The one-dimensional soft-Coulomb model of [Be–H–H]²⁺

Four electrons on a continuous line repel by w(r) = 1/√(r² + 1), in atomic units. Fixed nuclei of charges 4, 1 and 1 at x = −2.25, 0.75 and 2.25 attract each with v(x) = −4/√((x + 2.25)² + 1) − 1/√((x − 0.75)² + 1) − 1/√((x − 2.25)² + 1). E is the lowest singlet, and E′ the second singlet. Nuclear repulsion is not included.

Bounds, including those on v and orbital energies, are rounded outwards (lower ones down, upper ones up). Gaps come from the printed numbers.

Cutting the line at ±13 with Neumann conditions can only lower E, and v ≥ −0.509 outside. With one, two, three or four electrons out there, their repulsion dropped and the rest bounded as below, the energy is at least −8.620 − 0.509 = −9.129, −6.744 − 2 × 0.509 = −7.762, −3.768 − 3 × 0.509 = −5.295 or −4 × 0.509 = −2.036. So a lower bound for |x| < 13 holds on the whole line, up to −9.129.

At the nuclei, v(−2.25) = −4 − 1/√10 − 1/√21.25 = −4.533, v(0.75) = −4/√10 − 1 − 1/√3.25 = −2.820 and v(2.25) = −4/√21.25 − 1/√3.25 − 1 = −2.422. Inside the cuts, orbitals 1 to 4 have energies of at least −3.768, −2.730, −2.338, −1.877. Dropping w gives E ≥ −2 × 3.768 − 2 × 2.730 = −12.996.

A preliminary trial state gives E ≤ −9.89. Bazley's inequality w ≥ P[P(w + c)⁻¹P]⁻¹P − c holds for any projection P and shift c > 0. If P keeps the orbital products with energy under the cutoff −9.89 + 6c, all others stay at or above −9.89, and a finite matrix gives the bound. Projected singly, the pairs in the orbitals (1,1,2,2), even or odd under exchange, would trade means for harmonic means:
pair | number | ⟨w⟩ | 1/⟨1/(w + 0.1)⟩ − 0.1
(1,1) even | 1 | 0.808 | 0.767
(1,2) odd | 3 | 0.561 − 0.067 ≈ 0.494 | 0.446
(1,2) even | 1 | 0.561 + 0.067 ≈ 0.628 | 0.537
(2,2) even | 1 | 0.593 | 0.490
First order is about −12.996 + 0.808 + 3 × 0.494 + 0.628 + 0.593 ≈ −9.485. The cutoff −9.29 keeps 102 singlets and gives −9.910. The best trial state's main configurations in the first eight orbitals have these uncertified weights.
orbitals | energy | in that matrix's lowest state | in the best trial state
(1,1,2,2) | −2 × 3.768 − 2 × 2.730 = −12.996 | 0.4738 | 0.4712
(1,1,2,3) | −2 × 3.768 − 2.730 − 2.338 = −12.604 | 0.3539 | 0.3543
(1,1,2,4) | −2 × 3.768 − 2.730 − 1.877 = −12.143 | 0.1258 | 0.1252
(1,2,2,3) | −3.768 − 2 × 2.730 − 2.338 = −11.566 | 0.0141 | 0.0141
(1,1,3,4) | −2 × 3.768 − 2.338 − 1.877 = −11.751 | 0.0075 | 0.0077
(1,2,3,3) | −3.768 − 2.730 − 2 × 2.338 = −11.174 | 0.0050 | 0.0052
(1,1,3,3) | −2 × 3.768 − 2 × 2.338 = −12.212 | 0.0043 | 0.0047
all others | – | 0.0156 | 0.0176

Rayleigh–Ritz with walls at ±13 gives upper bounds, and gaps are relative to w's effect, 3.10.
c | cutoff | Neumann states | lower | upper | gap | time
0.1 | −9.29 | 102 | −9.910 | −9.894 | 0.52% | 0.12 s
0.3 | −8.09 | 301 | −9.9011 | −9.8958 | 0.17% | 0.22 s
0.5 | −6.89 | 773 | −9.8985 | −9.8962 | 0.074% | 0.61 s
So −9.8985 ≤ E ≤ −9.8962. Removing electrons in turn (the least spin is lowest, by Lieb–Mattis) leaves [Be–H–H]³⁺ in [−8.61841, −8.61773], costing 1.27779 to 1.28077, then [Be–H–H]⁴⁺ in [−6.74345, −6.74344], costing 1.87428 to 1.87497, then [Be–H–H]⁵⁺ in [−3.76790, −3.76789], costing 2.97554 to 2.97556.

The same method encloses the other state.
state | bound without w (inside the cuts) | main orbitals and weight | lower | upper | minus E
second singlet | −12.604 | (1,1,3,3), 52% | −9.5446 | −9.5420 | [0.3516, 0.3565]

Moving the three nuclei gives:
spacings | nuclear repulsion | that plus E | E′ − E
2, 0.5 | w(0.5) + 4w(2) + 4w(2.5) = 4.1688 | [−6.9281, −6.9254] | [0.6178, 0.6265]
2.5, 1 | w(1) + 4w(2.5) + 4w(3.5) = 3.2916 | [−7.1467, −7.1443] | [0.4736, 0.4817]
3, 1.5 | w(1.5) + 4w(3) + 4w(4.5) = 2.68733 | [−7.2112, −7.2088] | [0.3516, 0.3565]
3.5, 2 | w(2) + 4w(3.5) + 4w(5.5) = 2.2616 | [−7.2113, −7.2059] | [0.2591, 0.2704]
4.5, 3 | w(3) + 4w(4.5) + 4w(7.5) = 1.7126 | [−7.1539, −7.1477] | [0.1512, 0.1633]
So along this path the total has a local minimum between (2.5, 1) and (4.5, 3).